Three electrons on a sphere around a monopole

Three electrons move on a continuous sphere of radius R = 8 bohr, pierced evenly by five flux quanta (all Landau levels, no Zeeman term). In units of R and ħ²/mR², and with kinetic momenta π, H = Σ½πᵢ² + ΣV over three pairs, with V = 8/r along the chord r. E is the lowest level with S = 1/2, L = 3/2.

Bounds are rounded outwards (lower ones down, upper ones up). Gaps come from the printed numbers.

Shells l = 5/2, 7/2, 9/2, 11/2, … have energies 1.25, 4.75, 9.25, 14.75, … This symmetry first occurs in the configuration (5/2)³, and has 1, 4, 4, 3, 1, 8, 2, … multiplets at kinetic energies 3.75, 7.25, 10.75, 11.75, 14.25, 15.25, 17.25, … So r ≤ 2 gives E ≥ 3.75 + 3 × 4 = 15.75.

In Legendre polynomials 1/r = ΣPₖ and r = 4/3 − (4/5)P₁ − (4/21)P₂ − (4/45)P₃ − (4/77)P₄ − … By exchange symmetry and angular momentum J, that state and the first of some other symmetries have these numbers of pairs.
pair | J | ⟨1/r⟩ = ⟨P₀⟩ + ⟨P₁⟩ + … | ⟨r⟩ | S = 1/2, L = 3/2 | S = 3/2, L = 3/2 | S = 3/2, L = 5/2 | S = 1/2, L = 1/2
(5/2)², antisymmetric | 0 | 1 − 5/7 + 5/14 − 5/42 + 1/42 + … = 6/11 | 24/13 | 0 | 0 | 2/3 | 0
(5/2)², antisymmetric | 2 | 1 − 23/49 + 1/28 + 29/588 − 1/84 + … = 325/539 | 1700/1001 | 3/7 | 15/7 | 5/6 | 3/2
(5/2)², antisymmetric | 4 | 1 + 5/49 − 5/28 − 95/1764 − 1/252 + … = 4199/4851 | 1292/1001 | 15/14 | 6/7 | 3/2 | 0
(5/2)², symmetric | 1 | 1 − 31/49 + 23/98 − 11/294 − 1/294 + … = 130/231 | 1800/1001 | 6/5 | 0 | 0 | 0
(5/2)², symmetric | 3 | 1 − 11/49 − 29/196 + 79/1764 + 19/1764 + … = 1105/1617 | 1.53656 | 3/10 | 0 | 0 | 3/2
For S = 1/2, L = 3/2, first order is 3.75 + 8 × (0.25842 + 0.92742 + 0.67532 + 0.20501), so E ≤ 20.280. Bazley's V ≥ Π(ΠV⁻¹Π)⁻¹Π, with Π projecting on this configuration, puts 1/⟨r⟩ for ⟨1/r⟩, giving 3.75 + 8 × (0.25235 + 0.83011 + 0.66733 + 0.19524) ≈ 19.310, but the untouched levels start at 7.25, so only that much is proved.

Projecting V + c on all products under a kinetic cut leaves the others above cut − 3c. For example 1/(V + 5.9) ≈ 0.0809 − 0.0293P₁ − 0.0142P₂ − 0.00824P₃ − … Against Rayleigh–Ritz there, relative to the Coulomb shift 15.8:
cut | multiplets | c | lower | upper | gap | time
11.75 | 9 | 0 | 11.750 | 19.571 | 50% | 60 ms
17.25 | 21 | 0 | 17.250 | 19.528 | 14% | 0.14 s
25.25 | 46 | 1.9 | 19.5185 | 19.5227 | 0.027% | 0.48 s
37.25 | 98 | 5.9 | 19.5199 | 19.5214 | 0.0095% | 7.4 s (with set-up for all rows)
At the last cut c = 0 would give 19.5194. Altogether 19.5199 ≤ E ≤ 19.5214. In the trial state's main configurations, the projected (and trial) state has weight 0.898 (0.898) in (5/2)³, 0.078 (0.078) in (5/2)²(7/2), 0.020 (0.020) in (5/2)(7/2)², 0.002 (0.002) in (5/2)(7/2)(9/2) and 0.002 (0.002) in (5/2)²(9/2), and its pairs average P₁ ≈ −0.366 (−0.366), P₂ ≈ −0.039 (−0.039) and P₃ ≈ 0.047 (0.047).

The same method encloses those other symmetries' lowest levels.
symmetry | first in | first order | lowest level | against E
S = 3/2, L = 3/2 | (5/2)³ | 3.75 + 8 × (1.29208 + 0.74194) ≈ 20.022 | [19.35700, 19.35776] | 0.16214 to 0.16440 below
S = 3/2, L = 5/2 | (5/2)³ | 3.75 + 8 × (0.36364 + 0.50247 + 1.29839) ≈ 21.066 | [20.0219, 20.0235] | 0.5005 to 0.5036 above
S = 1/2, L = 1/2 | (5/2)³ | 3.75 + 8 × (0.90445 + 1.02505) ≈ 19.186 | [18.9550, 18.9563] | 0.5636 to 0.5664 below